Heat-bath dynamics of the antiferromagnetic Ising chain

Each site of an infinite chain has a spin + or −. A configuration's weight has a factor 1/4 for each pair of equal neighbours. At rate 1 each site is redrawn given all the others. Bound the generator's gap Δ in equilibrium.

All bounds are rounded outwards (lower ones down, upper ones up). The percentage after “at least” comes from the printed bounds, and is rounded down.

Minus the generator is H = Σhᵢ, with projectors hᵢ = 1 − (conditional average over site i). In each context, with a dot for that site, the odds of +:− are
1:16 in +·+
1:1 in +·− −·+
16:1 in −·−

Path coupling gives Δ ≥ κ if a one-site difference between two copies always heals faster, by κ, than it spreads. It spreads to a neighbour at the difference of that neighbour's two flip rates. The worst contexts, one for each net rate:
context | healing rate | spreading rates at offsets −1,1 | net
++·++ | 1 | 15/34, 15/34 | 2/17
So Δ ≥ 2/17.

On 2 free sites (in parentheses) between fixed ones, the nonzero blocks of H are
+(++,+−,−+,−−)+ (and 3 more with this spectrum): [[64,−32,−32,0], [−2,19,0,−17], [−2,0,19,−17], [0,−17,−17,34]]/34, eigenvalues 0, 19/34, 49/34, 2

On 3 free sites, the nonzero blocks of H are
+(+++,++−,+−+,+−−,−++,−+−,−−+,−−−)+ (and 3 more with this spectrum): [[96,−32,−32,0,−32,0,0,0], [−2,51,0,−17,0,−32,0,0], [−2,0,36,−17,0,0,−17,0], [0,−17,−17,51,0,0,0,−17], [−2,0,0,0,51,−32,−17,0], [0,−2,0,0,−2,6,0,−2], [0,0,−17,0,−17,0,51,−17], [0,0,0,−17,0,−32,−17,66]]/34, characteristic polynomial x(x − 1)(x − 2)(x − 3)(578x² − 1156x + 353)(578x² − 2312x + 2087), eigenvalues 0, (34 − 15√2)/34, 1, (68 − 15√2)/34, (34 + 15√2)/34, …

A short certificate, checked exactly, is M = {h₁,h₂} + (15/34)h₁ + (15/34)h₂ ≥ 0, with h² = h. The anticommutators have total weight 1 at distance 1, as in H², and farther terms commute and have products ≥ 0. So the translates of M add up to at most H² − (2/17)H, and Δ ≥ 2/17.

The transfer matrix on +, − is [[1,4], [4,1]]/4. From (4x + 3)(4x − 5) = 0 its top eigenvalue is 5/4, with eigenvector (1, 1). So P(++) = 1/10, P(+−) = 2/5, P(−+) = 2/5, P(−−) = 1/10.

Upper bounds. A test function Σₓe^(ikx)uₓ gives Δ ≤ f/S, its Dirichlet form over its variance, per site. Below, [w] is 1 where the string w occurs and 0 elsewhere. For u = spin at k = π, f sums probability × rate × |change|² over one direction of each move that contributes: +(−→+)+ 8/25 × 1/17 × 4; +(−→+)− 2/25 × 1/2 × 4; −(−→+)+ 2/25 × 1/2 × 4; −(−→+)− 1/50 × 16/17 × 4. S is the Fourier sum of the covariances at all distances, and both come from unrounded values. The best few distinct bounds from each length of string, with k the best multiple of π/2 or π/3 for each u:
u | mean | covariance at distance 0, 1, … | k | S | f | Δ ≤
spin | 0 | 1, −3/5, 9/25 | π | 4 | 8/17 | 2/17
[++] | 1/10 | 9/100, 1/100, −3/500 | 2π/3 | 44/475 | 42/425 | 399/374
[+−] | 2/5 | 6/25, −4/25, 12/125 | π | 26/25 | 84/425 | 42/221
[++−] | 2/25 | 46/625, −4/625, −4/625 | 2π/3 | 222/2375 | 0.110 | 1.18
[+−+] | 8/25 | 136/625, −64/625, 64/625 | π | 584/625 | 0.137 | 0.147
[+−+−] | 32/125 | 0.190, −0.0655, 0.0983, −0.0655 | π | 0.8458 | 0.1767 | 0.209
Optimizing u on 2, 3, 4, 7, 9 sites (2, 4, 8, 64, 256 parameters, 0.7 s) gives Δ ≤ 2/17, 2/17, 2/17, 2/17, 2/17 at k = π.

Lower bounds. Let εₘ be the least nonzero level of m consecutive terms with the worst fixed boundary. Terms more than 1 apart commute, so their products are ≥ 0, and ‖h‖ ≤ 1. Squaring the block and adding its translates, as Knabe did, then gives Δ ≥ (mεₘ − 1)/(m − 1). More flexibly, a semidefinite program makes Σᵢⱼhᵢhⱼ/(m − |i − j|) − γΣhᵢ/m + Y⊗1 − 1⊗Y ≥ 0 on the block, where Y acts on the excited states of m − 1 terms, within each class of strings that they connect. Over all translates Y cancels and only distant products are missing, so H² ≥ γH and Δ ≥ γ.
m | largest matrix | εₘ ≥ | that boundary | Knabe | unknowns in Y | γ | seconds
2 | 4 | 19/34 | +…+ | 2/17 | 4 | 2/17 | 0.02
3 | 8 | 0.3760 | +…+ | 0.064 | – | not run | <0.01
4 | 16 | 0.2861 | +…+ | 0.0481 | – | not run | <0.01
5 | 32 | 0.2358 | +…+ | 0.0447 | – | not run | <0.01
6 | 64 | 0.2050 | +…+ | 0.046 | – | not run | 0.01
7 | 128 | 0.1848 | +…+ | 0.0489 | – | not run | 0.04
8 | 256 | 0.1708 | +…+ | 0.0523 | – | not run | 0.2

At m = 2, setting Y = 0 costs under 0.1% of γ.

So Δ = 2/17 exactly. The level ε₈ exceeds Δ by at least 45%.